The transverse-field Ising model on a 7-site fragment of the face-centred cubic lattice, at Γ = 0.5

With Pauli matrices on 7 sites, H = C − Γ Σ Xᵢ and C = Σ J ZᵢZⱼ over 9 bonds:
J = 1 on 2–5, 3–4, 3–5, 4–5, 5–6, 6–7
J = −1 on 1–2, 2–4, 5–7
Bound the lowest energy E₀.

Bounds are rounded outwards (lower ones down, upper ones up), and the values g(b) are rounded down before they are summed. Errors come from the printed bounds.

C is least, −7, in 4 configurations, such as {1,2,3,4,6} down, which frustrates 3–4. So −7 − 7×0.5 = −10.5 ≤ E₀ ≤ −7. Give each site half of its bonds' energy, of size at most ½Σ|J|. Xᵢ anticommutes with that, so E₀ ≥ −√(0.5² + 0.5²) − 3×√(0.5² + 1²) − 2×√(0.5² + 1.5²) − √(0.5² + 2.5²) ≥ −9.773. That ignores frustration. Sharing out only 0.45C, and bounding the rest by C's minimum, E₀ ≥ −0.55×7 − √(0.5² + 0.225²) − 3×√(0.5² + 0.45²) − 2×√(0.5² + 0.675²) − √(0.5² + 1.125²) ≥ −9.328.

No off-diagonal element is positive, so E₀ ≥ min Hψ/ψ over configurations, for any ψ > 0 (Barta). Take ψ = r^(C/2) with r = 0.58. If flipping site i raises C by 2bᵢ, then Hψ/ψ = Σ g(bᵢ) with g(b) = −b/2 − 0.5×0.58ᵇ, which is at least −2.533 at b = 5, −1.598 at 3, −1.169 at 2, −0.79 at 1, −0.5 at 0, −0.363 at −1, −0.487 at −2, −1.063 at −3, −5.118 at −5. The worst configuration at each value of C:
C | configurations | down spins of the worst | Hψ/ψ
−7 | 4 | {1,2,3,4,6} | g(5) + g(3) + 2g(2) + 2g(1) + g(0) ≥ −8.549
−5 | 8 | {2,3,4,6} | g(5) + 2g(2) + 2g(1) + g(0) + g(−1) ≥ −7.314
−3 | 20 | {1,2,4} | 2g(3) + 2g(1) + 2g(0) + g(−2) ≥ −6.263
−1 | 32 | {1,2,6} | 2g(2) + 3g(1) + g(−2) + g(−3) ≥ −6.258
1 | 28 | {2,6} | 2g(2) + g(1) + 2g(−1) + g(−2) + g(−3) ≥ −5.404
3 | 24 | {1…6} | 2g(1) + 2g(0) + g(−1) + g(−2) + g(−5) ≥ −8.548
5 | 12 | {2…6} | 2g(0) + 3g(−1) + g(−2) + g(−5) ≥ −7.694
So Barta's bound is E₀ ≥ −8.549.

The eigenvector certifies −7.90267 ≤ E₀ ≤ −7.90266. It has mean X ≈ 0.37, and weight ≈ 0.88 on the 4 minima of C. Optimized Barta and Rayleigh bounds, with sizes counted after symmetry, and errors from that upper end relative to the 0.90266 that it gains below −7:
  log ψ ∝ C (1 parameter): −8.547 (71%) and −7.738 (18%)
  a weight per bond (9 parameters): −8.074 (19%) and −7.838 (7.2%)
  + ZᵢZⱼ at distance 2 (18 parameters): −7.964 (6.8%) and −7.881 (2.4%)
  + all ZᵢZⱼ (21 parameters): −7.949 (5.1%) and −7.886 (1.8%)
  + any function of each bᵢ (26 parameters): −7.919 (1.8%) and −7.8969 (0.64%)
Minimizing ⟨H⟩ subject only to ⟨O†O⟩ ≥ 0 needs no enumeration. It gives −8.093 (21%; 70 moments) with O spanned by 1 and single Paulis, −8.028 (14%; 131 moments) with bond ZZ too and −7.9053 (0.29%; 609 moments, 0.2 s) with all bond strings.

The two simple lower bounds at other fields, each retuned, with wC shared out among the sites and the rest bounded by C's minimum:
Γ | w | anticommutation ≥ | r | Barta ≥ | E₀ ≤
0.25 | 0.25 | −8.17 | 0.5 | −7.67 | −7.35
1 | 0.95 | −11.66 | 0.682 | −10.76 | −9.64
3 | 1 | −23.15 | 0.849 | −22.60 | −21.79
10 | 1 | −70.70 | 0.9509 | −70.48 | −70.22